A four-state model of the inverse-distance sum at F in F₂⁺, bounded by hand

F₂⁺ has a bond of 1.29 Å along z. Take the Coulomb Hamiltonian Ĥ of 9 electrons (8 more are frozen) in 6 orbitals: 1πu⁴ 3σg² 1πg³ of Hartree–Fock (ROHF) in cc-pVTZ, and the virtual combination with the largest summed exchange integrals with them. A is the inverse-distance sum at F, Σ1/r over the active electrons, with r measured from the F nucleus, averaged over the 2 such atoms (in a₀⁻¹).

Keep only the ROHF determinant Φ and the normalized parts 1πu 3σg → 1πg 3σu of ĤΦ, 3σg² → 3σu² of ĤΦ and 1πu² → 3σu² of ĤΦ. In that order, rounding defines a finite model. With rows separated by semicolons, the energy above Φ's, in 0.01 Eh, is
H = [0, 31, 27, 5; 31, 168, 31, −2; 27, 31, 246, 4; 5, −2, 4, 222],
and A = 7.7365 + 0.01B, with
B = [0, 0, 0, 0; 0, 33, 0, 0; 0, 0, 52, 0; 0, 0, 0, 57].
Enclose ⟨B⟩ in the lowest eigenvector ψ of H, whose eigenvalue is E₀. Bounds are rounded outwards.

The bounds on s² and 2sΔ, and the second proof's energy U, are rounded up before they are used. Widths and the percentage come from the printed numbers.

Without its first row and column, H has Gershgorin discs that start at 168 − 31 − 2 = 135, 246 − 31 − 4 = 211 and 222 − 2 − 4 = 216. By interlacing, its second eigenvalue is at least β = 135. The discs of B give 0 ≤ B ≤ 57. A trial vector with mean energy U and variance σ² is within an angle of ψ whose sine s obeys s² ≤ σ²/(σ² + (β − U)²). If B has mean b and variance Δ² in it, splitting ψ along and across it gives b − 2sΔ − s²(b − 0) ≤ ⟨B⟩ ≤ b + 2sΔ + s²(57 − b).

Φ itself has U = b = 0, σ² = 31² + 27² + 5² = 1715 and Δ² = 0. So s² ≤ 1715/(1715 + 135²) ≈ 0.0861, 2sΔ ≤ 0, and ⟨B⟩ lies in [0.0, 5.0].

First-order perturbation theory gives (1, −31/168, −27/246, −5/222), and 20 times that rounds to v = (20, −4, −2, 0). Then v·v = 420, Hv = (−178, −114, −76, 100) and Bv = (0, −132, −104, 0), so U = −2952/420 ≈ −7.0286, σ² = 60456/420 − U² ≈ 94.542, b = 736/420 ≈ 1.752 and Δ² = 28240/420 − b² ≈ 64.17. So s² ≤ 94.542/(94.542 + 142.029²) ≈ 0.00467, 2sΔ ≤ 1.10, and ⟨B⟩ lies in [0.6, 3.2].

Correcting each entry but the first by its residual over H_ii − U gives (20, −4 + 142.1/175, −2 + 90.1/253, −100/229), and 5 times that rounds to v = (100, −16, −8, −2). Then v·v = 10324, Hv = (−722, 168, 228, 56) and Bv = (0, −528, −416, −114), so U = −76824/10324 ≈ −7.44130, σ² = 604628/10324 − U² ≈ 3.1923, b = 12004/10324 ≈ 1.163 and Δ² = 464836/10324 − b² ≈ 43.67. So s² ≤ 3.1923/(3.1923 + 142.441²) ≈ 0.000158, 2sΔ ≤ 0.167, and ⟨B⟩ lies in [0.99, 1.34].

A second proof needs no gap. If H + λB − L is positive, its mean in ψ gives λ⟨B⟩ ≥ L − E₀ ≥ L − U, with U = −7.441 from the last v. Each L is just under the lowest eigenvalue of H + λB, found numerically, at the best of 12 round λ of each sign. For λ = 0.2 and L = −7.215 that matrix is [7.215, 31, 27, 5; 31, 181.815, 31, −2; 27, 31, 263.615, 4; 5, −2, 4, 240.615]. Eliminating from the last row up, exactly but shown rounded, leaves [7.1111, 31.0416, 26.9169; 31.0416, 181.7984, 31.0332; 26.9169, 31.0332, 263.5485], then [4.362, 27.8721; 27.8721, 178.1442], and finally 4.362 − 27.8721²/178.1442 ≈ 0.001. All pivots are positive, so ⟨B⟩ ≥ (−7.215 + 7.441)/0.2 = 1.13.

For λ = −0.2 and L = −7.709 that matrix is [7.709, 31, 27, 5; 31, 169.109, 31, −2; 27, 31, 243.309, 4; 5, −2, 4, 218.309]. Eliminating from the last row up, exactly but shown rounded, leaves [7.5945, 31.0458, 26.9084; 31.0458, 169.0907, 31.0366; 26.9084, 31.0366, 243.2357], then [4.6177, 27.6123; 27.6123, 165.1304], and finally 4.6177 − 27.6123²/165.1304 ≈ 0.0005. All pivots are positive, so ⟨B⟩ ≤ (−7.709 + 7.441)/(−0.2) = 1.34.

The second proof's interval is 1.7 times narrower than the first proof's best. Together they put ⟨B⟩ in [1.13, 1.34], and this model's ⟨A⟩ in [7.7478, 7.7499] a₀⁻¹. Diagonalization (uncertified) gives E₀ = −7.453, a second eigenvalue of 159.5 against β = 135, and ⟨B⟩ = 1.235, of whose size the width is 17%. With all ²B₃g states of these orbitals, ⟨A⟩ would be 7.749; the bounds cover neither the truncation nor the rounding.